Classical Heisenberg spins on the fcc lattice, with J₁ and J₂

The infinite fcc lattice consists of the integer points (x, y, z) with x + y + z even, with metric R² = x² + y² + z². Each site has a classical unit vector S in three dimensions, and H = Σ J Sᵢ·Sⱼ, counting each pair once, with couplings labelled by symmetry class.

class | R² | example | pairs per site
1 | 2 | (0,0,0) to (1,1,0) | 6
2 | 4 | (0,0,0) to (2,0,0) | 3

Bound the ground-state energy per site, E₀, for (J₁, J₂) = (2, 1), (−2, 1), (5, 1) and (2, −1).

The Luttinger–Tisza method relaxes |S| = 1 on every site to ⟨|S|²⟩ = 1 on average. The energy is then a quadratic form in Fourier modes, so E₀ ≥ min λ(k), where λ is Λ = ½ Σ J e^(ik·r), summed over the separations r. Here k·r = ux + vy + wz.
Λ = 2J₁(cos u cos v + cos u cos w + cos v cos w) + J₂(cos 2u + cos 2v + cos 2w)

Symmetric points of the zone give:
k₁ = (0°, 0°, 0°): 6J₁ + 3J₂
k₂ = (180°, 0°, 0°): 3J₂ − 2J₁
k₃ = (180°, 90°, 0°): J₂ − 2J₁
k₄ = (90°, 90°, 90°): −3J₂

For (2, 1), in terms of each class's mean C = ⟨Sᵢ·Sⱼ⟩, the energy per site is E = 12C₁ + 3C₂ ≥ −15. A squared sum of the spins a, b, c, … of a cluster is never negative, and averaging it over the cluster's symmetry images constrains these means. Brackets give the classes of its pairs.
On the regular octahedron a (1,0,−1), b (1,−1,0), c (0,0,0), d (2,0,0), e (1,1,0), f (1,0,1) [ab, ac, ad, ae, bc, bd, bf, ce, cf, de, df, ef in class 1; af, be, cd in 2], ⟨|a + b + c + d + e + f|²⟩ = 6 + 24C₁ + 6C₂, so L₁ = 1 + 4C₁ + C₂ ≥ 0. So E + 3 = 3L₁ ≥ 0.
In floating point, λ = 15, −1, −3, −3 at the symmetric points. The least found is −3, at k₃ and k₄.
Coplanar spins at azimuth k·r on the site at r, with k = (180°, 90°, 0°), all at polar angle 90° (as whenever none is given), have C = (−1/3, 1/3) and E = −3. So E₀ = −3. Relative to the size of the upper bound, the gaps were 400% (bonds) and 0 (squares). The lower bound used only ⟨|S|²⟩ = 1, so it holds for every mode. The uniform mode has eigenvalue 15, so at magnetization M, E ≥ −3 + 18M², and a field h ≥ 36, which adds −hM, saturates the spins.

For (−2, 1), E = −12C₁ + 3C₂ ≥ −15.
On the right triangle a (0,0,0), b (2,0,0), c (1,1,0) [ac, bc in 1; ab in 2], ⟨|2c − a − b|²⟩ = 6 − 8C₁ + 2C₂, so L₂ = 3 − 4C₁ + C₂ ≥ 0. So E + 9 = 3L₂ ≥ 0.
Here λ = −9, 7, 5, −3 at the symmetric points. The least found is −9, at k₁.
Collinear spins with k = (0°, 0°, 0°) have C = (1, 1) and E = −9. So E₀ = −9. The gaps were 67% (bonds) and 0 (squares).

For (5, 1), E = 30C₁ + 3C₂ ≥ −33.
On the regular tetrahedron a (0,0,0), b (1,1,0), c (1,0,1), d (0,1,1) [all pairs in class 1], ⟨|a + b + c + d|²⟩ = 4 + 12C₁, so L₃ = 1 + 3C₁ ≥ 0. So E + 9 = 3L₁ + 6L₃ ≥ 0.
Here λ = 33, −7, −9, −3 at the symmetric points. The least found is −9, at k₃.
Coplanar spins with k = (180°, 90°, 0°) have C = (−1/3, 1/3) and E = −9. So E₀ = −9. The gaps were 267% (bonds) and 0 (squares).

For (2, −1), E = 12C₁ − 3C₂ ≥ −15. Better, E + 7 = 4L₃ + 3(1 − C₂) ≥ 0.
Here λ = 9, −7, −5, 3 at the symmetric points. The least found is −7, at k₂.
Collinear spins with k = (180°, 0°, 0°) have C = (−1/3, 1) and E = −7. So E₀ = −7. The gaps were 114% (bonds) and 0 (squares).